Anticommutation bounds for the XY model in a field on a 10-site fragment of the face-centred cubic lattice

With Pauli matrices X, Y, Z on 10 sites, H is the sum of
3XᵢXⱼ + YᵢYⱼ on i–j = 1–2, 1–3, 1–4, 1–5, 2–4, 2–6, 3–5, 3–7, 4–8, 5–9, 6–8, 6–10, 7–9, 7–10, 8–10, 9–10
−2Zᵢ on every site
Bound its lowest eigenvalue E₀.

Bounds, including those on the stars' eigenvalues, are rounded outwards (lower ones down, upper ones up). Percentages come from the printed bounds.

The 42 terms alone give E₀ ≥ −16×3 − 16×1 − 10×2 = −84. If strings P anticommute in pairs, (Σ cP)² = Σ c². Split H into such groups, and add up their minima:
  3X₁X₂ + Y₂Y₄ − 2Z₂ ≥ −√14
  Y₁Y₂ + 3X₂X₄ ≥ −√10
  3X₁X₃ + Y₃Y₅ − 2Z₃ ≥ −√14
  Y₁Y₃ + 3X₃X₅ ≥ −√10
  3X₁X₄ + Y₄Y₈ − 2Z₄ ≥ −√14
  Y₁Y₄ + 3X₁X₅ − 2Z₁ ≥ −√14
  Y₁Y₅ + 3X₅X₉ − 2Z₅ ≥ −√14
  3X₂X₆ + Y₆Y₈ − 2Z₆ ≥ −√14
  Y₂Y₆ + 3X₆X₈ ≥ −√10
  3X₃X₇ + Y₇Y₁₀ ≥ −√10
  Y₃Y₇ + 3X₇X₉ ≥ −√10
  3X₄X₈ + Y₈Y₁₀ − 2Z₈ ≥ −√14
  Y₅Y₉ + 3X₉X₁₀ − 2Z₉ ≥ −√14
  3X₆X₁₀ + Y₉Y₁₀ ≥ −√10
  Y₆Y₁₀ + 3X₈X₁₀ − 2Z₁₀ ≥ −√14
  Y₇Y₉ + 3X₇X₁₀ − 2Z₇ ≥ −√14
So E₀ ≥ −10×√14 − 6×√10 ≥ −56.391.

Halving some terms between two groups does better:
  3X₁X₂ + Y₁Y₃ − Z₁ ≥ −√11
  Y₁Y₂ + 3X₁X₄ − Z₁ ≥ −√11
  3X₁X₃ + Y₃Y₅ − 2Z₃ ≥ −√14
  Y₁Y₄ + 3X₄X₈ − Z₄ ≥ −√11
  3X₁X₅ + Y₅Y₉ − Z₅ ≥ −√11
  Y₁Y₅ + 3X₃X₅ − Z₅ ≥ −√11
  3X₂X₄ + Y₄Y₈ − Z₄ ≥ −√11
  Y₂Y₄ + 3X₂X₆ − 2Z₂ ≥ −√14
  Y₂Y₆ + 3X₆X₁₀ − 2Z₆ ≥ −√14
  3X₃X₇ + Y₇Y₁₀ − Z₇ ≥ −√11
  Y₃Y₇ + 3X₇X₉ − Z₇ ≥ −√11
  3X₅X₉ + Y₉Y₁₀ − Z₉ ≥ −√11
  3X₆X₈ + Y₈Y₁₀ − Z₈ ≥ −√11
  Y₆Y₈ + 3X₈X₁₀ − Z₈ ≥ −√11
  Y₆Y₁₀ + 3X₇X₁₀ − 2Z₁₀ ≥ −√14
  Y₇Y₉ + 3X₉X₁₀ − Z₉ ≥ −√11
So E₀ ≥ −12×√11 − 4×√14 ≥ −54.767.

Or split H into stars, each with the field on a site and half of each of its bonds. Their lowest eigenvalues are at least −6.432 for {1,10} and −5.058 for {2…9}, so E₀ ≥ −53.328.

From above, take a stabilizer state with Z₁ = Z₁₀ = +1 and X₂X₄ = X₂X₆ = X₃X₅ = X₃X₇ = X₄X₈ = X₅X₉ = −1. Then X₆X₈ = X₂X₄·X₂X₆·X₄X₈ = −1 and X₇X₉ = X₃X₅·X₃X₇·X₅X₉ = −1. The other 32 terms average 0, as each anticommutes with one of these (X₁X₂ with Z₁, Y₁Y₂ with Z₁, X₁X₃ with Z₁, Y₁Y₃ with Z₁, X₁X₄ with Z₁, Y₁Y₄ with Z₁, X₁X₅ with Z₁, Y₁Y₅ with Z₁, …). So E₀ ≤ −8×3 − 2×2 = −28.

Diagonalization certifies −31.34357 ≤ E₀ ≤ −31.34356. Relative to that upper bound, the groups are 75% off, the stars 70% and the stabilizer state 11%. A moment bound minimizes ⟨H⟩ requiring only ⟨O†O⟩ ≥ 0, for O in the span of 1 and:
  the 30 single Paulis (26 moments after symmetry): E₀ ≥ −40.001, 28% off
  the 42 terms, knowing only which anticommute (Lovász): E₀ ≥ −54.406, 74% off
  the terms, with their true products (96 moments): E₀ ≥ −34.625, 10% off
  + all strings on a site or bond (288 moments, 0.3 s): E₀ ≥ −31.612, 0.86% off
  + products of touching terms (568 moments, 2 s): E₀ ≥ −31.369, 0.081% off
  + products of any two terms (2666 moments, 280 s): E₀ ≥ −31.3436, <0.001% off

Uncertified means of each type of term:
term | Lovász | last relaxation | a ground state
XX | −0.882 | −0.426 | −0.426
YY | −0.294 | −0.065 | −0.065
Z | 0.368 | 0.492 | 0.492